Casimir inequalities for a spin-½ Heisenberg strip with two sites, two triangles and four squares per cell

Each cell n ∈ ℤ has spins aₙ and bₙ of length ½ (ħ = 1), and

H = Σₙ [2 (aₙ·bₙ + aₙ·bₙ₊₁ + bₙ·aₙ₊₂) + 3 (aₙ·aₙ₊₁ + bₙ·bₙ₊₁)].

Bound the ground-state energy per cell, e, in exact rationals by adding angular momenta.

Bounds and percentage ranges are rounded outwards (lower ends down, upper ends up), but a fraction's decimal after ≈ is rounded to the nearest. The gap and percentages come from the printed bounds.

Averaged over n, let x = ⟨aₙ·bₙ⟩, y = ⟨aₙ·aₙ₊₁ + bₙ·bₙ₊₁⟩/2, z = ⟨aₙ·bₙ₊₁⟩ and u = ⟨bₙ·aₙ₊₂⟩, so that e = 2x + 6y + 2z + 2u. A block here is two groups of spins, with one coupling inside each and one between them. The pairs in a group of total length A add up to [A(A + 1) − Σs(s + 1)]/2, and groups of lengths A ≥ B have a scalar product in [−B(A + 1), AB]. A block's lowest level, averaged over its images under the lattice's symmetries, is a linear inequality on the means, and a linear program combines these.

Single bonds give x ≥ −3/4, y ≥ −3/4, z ≥ −3/4 and u ≥ −3/4, so e ≥ −3/2 − 9/2 − 3/2 − 3/2 = −9.

Blocks of three spins:
- (a₁ + b₁ + b₂)² ≥ 3/4 (spin ½ or more) puts its three pairs' sum at or above (3/4 − 3×3/4)/2, so x + y + z ≥ −3/4 (the last optimum had −9/4).
- a₂·(a₁ + a₃) ≥ −½×(1 + 1), so y ≥ −1/2 (was −3/4).
- a₃·(b₁ + a₂) ≥ −½×(1 + 1), so y + u ≥ −1 (was −3/2).
Then e = 2(x + y + z) + 2y + 2(y + u) ≥ −3/2 − 1 − 2 = −9/2 = −4.5. An optimal point is x = 1/4, y = −1/2, z = −1/2, u = −1/2.

Blocks of four spins:
- a₃·(b₁ + a₂ + a₄) ≥ −½×(3/2 + 1), so 2y + u ≥ −5/4 (was −3/2).
Then e = 2(x + y + z) + 2(2y + u) ≥ −3/2 − 5/2 = −4. An optimal point is x = −1/4, y = −1/4, z = −1/4, u = −3/4. Such blocks of five or six gain nothing in x, y, z and u alone.

Bring in the uncoupled p = ⟨bₙ·aₙ₊₁⟩ and q = ⟨aₙ·aₙ₊₂ + bₙ·bₙ₊₂⟩/2, which must cancel in the end:
- With a₂ + b₂ + a₃ of length ½ or 3/2, 3 (b₁ + b₃ + a₄)·(a₂ + b₂ + a₃) + 5 (a₂·b₂ + a₂·a₃ + b₂·a₃) is at least −15/4 − 15/4 = −15/2 or −45/4 + 15/4 = −15/2, so 8x + 14y + 3z + 6u + 8p + 3q ≥ −15/2.
- With a₂ + a₃ of length 0 or 1, (a₂ + a₃)·(a₁ + b₁ + b₃ + a₄) + 3 a₂·a₃ is at least 0 − 9/4 = −9/4 or −3 + 3/4 = −9/4, so x + 5y + z + u + p + 2q ≥ −9/4.
- With a₂ + b₂ of length 0 or 1, 2 (a₂ + b₂)·(a₁ + b₃ + a₄) + 5 a₂·b₂ is at least 0 − 15/4 = −15/4 or −5 + 5/4 = −15/4, so 5x + 4y + 4z + 2u + 2q ≥ −15/4.
- With a₁ + b₂ of length 0 or 1, −2 a₃·(a₁ + b₂) + a₁·b₂ is at least 0 − 3/4 = −3/4 or −1 + 1/4 = −3/4, so z − 2p − 2q ≥ −3/4.
- b₁·a₂ ≤ ½×½, so p ≤ 1/4.
Then e = (4/25)(8x + 14y + 3z + 6u + 8p + 3q) + (14/25)(x + 5y + z + u + p + 2q) + (4/125)(5x + 4y + 4z + 2u + 2q) + (52/125)(2y + u) + (104/125)(z − 2p − 2q) − (22/125)p ≥ −6/5 − 63/50 − 3/25 − 13/25 − 78/125 − 11/250 = −471/125 = −3.768. An optimal point is x = −51/500, y = −167/500, z = −99/500, u = −291/500, p = 1/4, q = 13/500.

Bring in the uncoupled r = ⟨bₙ·aₙ₊₃⟩, which must cancel in the end:
- With b₁ + a₂ + a₃ + b₃ + a₄ of length ½, 3/2 or 5/2, 3 b₂·(b₁ + a₂ + a₃ + b₃ + a₄) + b₁·a₂ + b₁·a₃ + b₁·b₃ + b₁·a₄ + a₂·a₃ + a₂·b₃ + a₂·a₄ + a₃·b₃ + a₃·a₄ + b₃·a₄ is at least −9/4 − 3/2 = −15/4, −15/4 + 0 = −15/4 or −21/4 + 5/2 = −11/4, so 4x + 8y + z + 4u + 5p + 2q + r ≥ −15/4.
- With a₂ + a₃ of length 0 or 1, 2 (a₂ + a₃)·(a₁ + b₃ + a₄) + 5 a₂·a₃ is at least 0 − 15/4 = −15/4 or −5 + 5/4 = −15/4, so 2x + 9y + 2z + 4q ≥ −15/4.
- With b₁ + a₂ + a₄ of length ½ or 3/2, 3 a₃·(b₁ + a₂ + a₄) + b₁·a₂ + b₁·a₄ + a₂·a₄ is at least −9/4 − 3/4 = −3 or −15/4 + 3/4 = −3, so 6y + 3u + p + q + r ≥ −3.
- With a₂ + a₄ of length 0 or 1, −2 b₁·(a₂ + a₄) + a₂·a₄ is at least 0 − 3/4 = −3/4 or −1 + 1/4 = −3/4, so −2p + q − 2r ≥ −3/4.
- b₁·a₄ ≤ ½×½, so r ≤ 1/4.
Then e = (46/87)(x + 5y + z + u + p + 2q) + (10/29)(4x + 8y + z + 4u + 5p + 2q + r) + (4/87)(2x + 9y + 2z + 4q) + (8/261)(6y + 3u + p + q + r) + (30/29)(z − 2p − 2q) + (28/261)(−2p + q − 2r) − (14/87)r ≥ −69/58 − 75/58 − 5/29 − 8/87 − 45/58 − 7/87 − 7/174 = −317/87 ≈ −3.6437. An optimal point is x = −7/116, y = −5/12, z = −19/116, u = −121/348, p = 21/116, q = 13/116, r = 1/4.

All two-group blocks of up to six among seven consecutive spins (ordered a₁, b₁, a₂, …), with 9 unknowns, give e ≥ −3.6102 from 9 inequalities, a separate certificate that is not printed. The uncoupled p, q and r were picked with hindsight, by trying subsets of the means in this program's certificate.

From above, take products of blocks in which two groups at full length are coupled to their least total spin. The projection theorem gives the moments, and a bond between blocks has their product. Periods of 1, 2, 3 and 4 cells were searched.
- Single spins, repeated every two cells: point a₁, b₂ up and b₁, a₂ down. Then x = −1/4, y = −1/4, z = 1/4 and u = −1/4, so e ≤ −2.
- Pairs, repeated every two cells: couple a₁ with a₂ to a singlet, so that ⟨a₁·a₂⟩ = −3/4; likewise b₁ with b₂. Then x = 0, y = (−2×3/4 + 2×0)/4 = −3/8, z = 0 and u = 0, so e ≤ −9/4 = −2.25.
- Up to four spins, repeated every two cells: couple b₁ + a₂ (spin 1) with b₂ + a₃ (spin 1) to a singlet, so that, for example, ⟨b₁·b₂⟩ = −1/2. Then x = (0 − 1/2)/2 = −1/4, y = (2×0 − 2×1/2)/4 = −1/4, z = 0 and u = (−1/2 + 0)/2 = −1/4, so e ≤ −5/2 = −2.5.

Numerically, weighted clusters of 13 spins certify e ≥ −3.277 (3 s for the best cluster tried), and a matrix-product state of bond dimension 32 certifies e ≤ −3.248 (0.7 s). The gap between the rational bounds −3.6102 (from all two-group blocks) and −5/2 is 1.11, about 34% of |e| ≈ 3.248. By the numerical bounds, the rational lower bound's own error is 30 to 33% of that gap.

The matrix-product state has x = −0.220, y = −0.375, z = 0.081, u = −0.360, p = 0.228, q = 0.147 and r = 0.189 (uncertified). Its excess over −317/87 is the sum of each inequality's slack times its multiplier:

inequality | slack | multiplier | product
x + 5y + z + u + p + 2q ≥ −9/4 | 0.398 | 46/87 | 0.210
4x + 8y + z + 4u + 5p + 2q + r ≥ −15/4 | 0.134 | 10/29 | 0.046
2x + 9y + 2z + 4q ≥ −15/4 | 0.685 | 4/87 | 0.031
6y + 3u + p + q + r ≥ −3 | 0.234 | 8/261 | 0.007
z − 2p − 2q ≥ −3/4 | 0.081 | 30/29 | 0.084
−2p + q − 2r ≥ −3/4 | 0.063 | 28/261 | 0.007
r ≤ 1/4 | 0.061 | 14/87 | 0.010

These products, from the rounded means, add up to 0.395.

With coupling J on the x, z and u bonds, e = Jx + 6y + Jz + Ju. Keep to coupled pairs. Other blocks then matter too:
- b₁·(a₁ + a₃) ≥ −½×(1 + 1), so x + u ≥ −1.
- b₂·(a₁ + a₄) ≥ −½×(1 + 1), so z + u ≥ −1.

J | optimal x, y, z, u | e ≥
0 to 2 | −1/4, −1/2, 0, −1/4 | −3 − (1/2)J
2 to 12 | −1/4, −1/4, −1/4, −3/4 | −3/2 − (5/4)J